Anticommutation bounds for the Kitaev–Ising model on a 14-site fragment of the triangular lattice

With Pauli matrices X, Y, Z on 14 sites, H is the sum of
−ZᵢZⱼ − 4XᵢXⱼ on i–j = 2–5, 3–4, 7–8, 10–13, 11–12
−ZᵢZⱼ − 4YᵢYⱼ on i–j = 1–4, 2–6, 5–8, 7–10, 9–13, 11–14
−5ZᵢZⱼ on i–j = 1–3, 4–7, 5–6, 8–11, 9–10, 12–14
Bound its lowest eigenvalue E₀.

Bounds, including those on the stars' eigenvalues, are rounded outwards (lower ones down, upper ones up). Percentages come from the printed bounds.

The 28 terms alone give E₀ ≥ −11×1 − 11×4 − 6×5 = −85. If strings P anticommute in pairs, (Σ cP)² = Σ c². Split H into such groups, and add up their minima:
  −4X₂X₅ − 4Y₂Y₆ − 5Z₅Z₆ ≥ −√57
  −4X₃X₄ − 4Y₁Y₄ − 5Z₁Z₃ ≥ −√57
  −4X₇X₈ − 4Y₇Y₁₀ − 5Z₄Z₇ ≥ −√57
  −4X₁₀X₁₃ − 4Y₉Y₁₃ − 5Z₉Z₁₀ ≥ −√57
  −4X₁₁X₁₂ − 4Y₁₁Y₁₄ − 5Z₁₂Z₁₄ ≥ −√57
  −4Y₅Y₈ − 5Z₈Z₁₁ ≥ −√41
  the 11 terms left, one by one, ≥ −11
So E₀ ≥ −11×1 − 5×√57 − √41 ≥ −55.153.

Halving some terms between two groups does better:
  −4X₂X₅ − 4Y₂Y₆ − 5Z₅Z₆ ≥ −√57
  −4X₃X₄ − 4Y₁Y₄ − 5Z₁Z₃ ≥ −√57
  −2X₇X₈ − 4Y₅Y₈ − 5Z₈Z₁₁ ≥ −√45
  −2X₇X₈ − 4Y₇Y₁₀ − 5Z₄Z₇ ≥ −√45
  −4X₁₀X₁₃ − 4Y₉Y₁₃ − 5Z₉Z₁₀ ≥ −√57
  −4X₁₁X₁₂ − 4Y₁₁Y₁₄ − 5Z₁₂Z₁₄ ≥ −√57
  the 11 terms left, one by one, ≥ −11
So E₀ ≥ −11×1 − 4×√57 − 2×√45 ≥ −54.616.

Or split H into stars, each with half of each of one site's bonds. Their lowest eigenvalues are at least −3.702 for {1,3,6,9,12,14}, −3.373 for {2,13} and −4.624 for {4,5,7,8,10,11}, so E₀ ≥ −56.702.

From above, take a stabilizer state with Z₂Z₅ = Z₃Z₄ = Z₇Z₈ = Z₁₀Z₁₃ = Z₁₁Z₁₂ = Z₁Z₄ = Z₂Z₆ = Z₅Z₈ = Z₇Z₁₀ = Z₉Z₁₃ = Z₁₁Z₁₄ = Z₄Z₇ = Z₈Z₁₁ = +1. Then Z₁Z₃ = Z₃Z₄·Z₁Z₄ = +1, Z₅Z₆ = Z₂Z₅·Z₂Z₆ = +1, Z₉Z₁₀ = Z₁₀Z₁₃·Z₉Z₁₃ = +1 and Z₁₂Z₁₄ = Z₁₁Z₁₂·Z₁₁Z₁₄ = +1. The other 11 terms average 0, as each anticommutes with one of these (X₂X₅ with Z₂Z₆, X₃X₄ with Z₁Z₄, X₇X₈ with Z₅Z₈, X₁₀X₁₃ with Z₇Z₁₀, X₁₁X₁₂ with Z₁₁Z₁₄, Y₁Y₄ with Z₃Z₄, Y₂Y₆ with Z₂Z₅, Y₅Y₈ with Z₂Z₅, …). So E₀ ≤ −6×5 − 11×1 = −41.

A Lanczos vector on 16,384 states certifies E₀ ≤ −50.31896. Relative to that upper bound, the groups are 8.5% off, the stars 13% and the stabilizer state 19%. A moment bound minimizes ⟨H⟩ requiring only ⟨O†O⟩ ≥ 0, for O in the span of 1 and:
  the 42 single Paulis (87 moments after symmetry): no gain over −85
  the 28 terms, knowing only which anticommute (Lovász): E₀ ≥ −53.008, 5.3% off
  the terms, with their true products (184 moments): E₀ ≥ −52.932, 5.2% off
  + all strings on a site or bond (842 moments, 0.3 s): E₀ ≥ −51.395, 2.1% off
  + products of touching terms (1404 moments, 1 s): E₀ ≥ −50.491, 0.34% off

Uncertified means of each type of term:
term | Lovász | last relaxation | a ground state
ZZ on 2–5, 3–4, 7–8, … | 0.855 | 0.840 | 0.844
XX | 0.428 | 0.375 | 0.368
ZZ on 1–4, 2–6, 5–8, … | 0.896 | 0.891 | 0.897
YY | 0.522 | 0.442 | 0.431
ZZ on 1–3, 4–7, 5–6, … | 0.742 | 0.761 | 0.768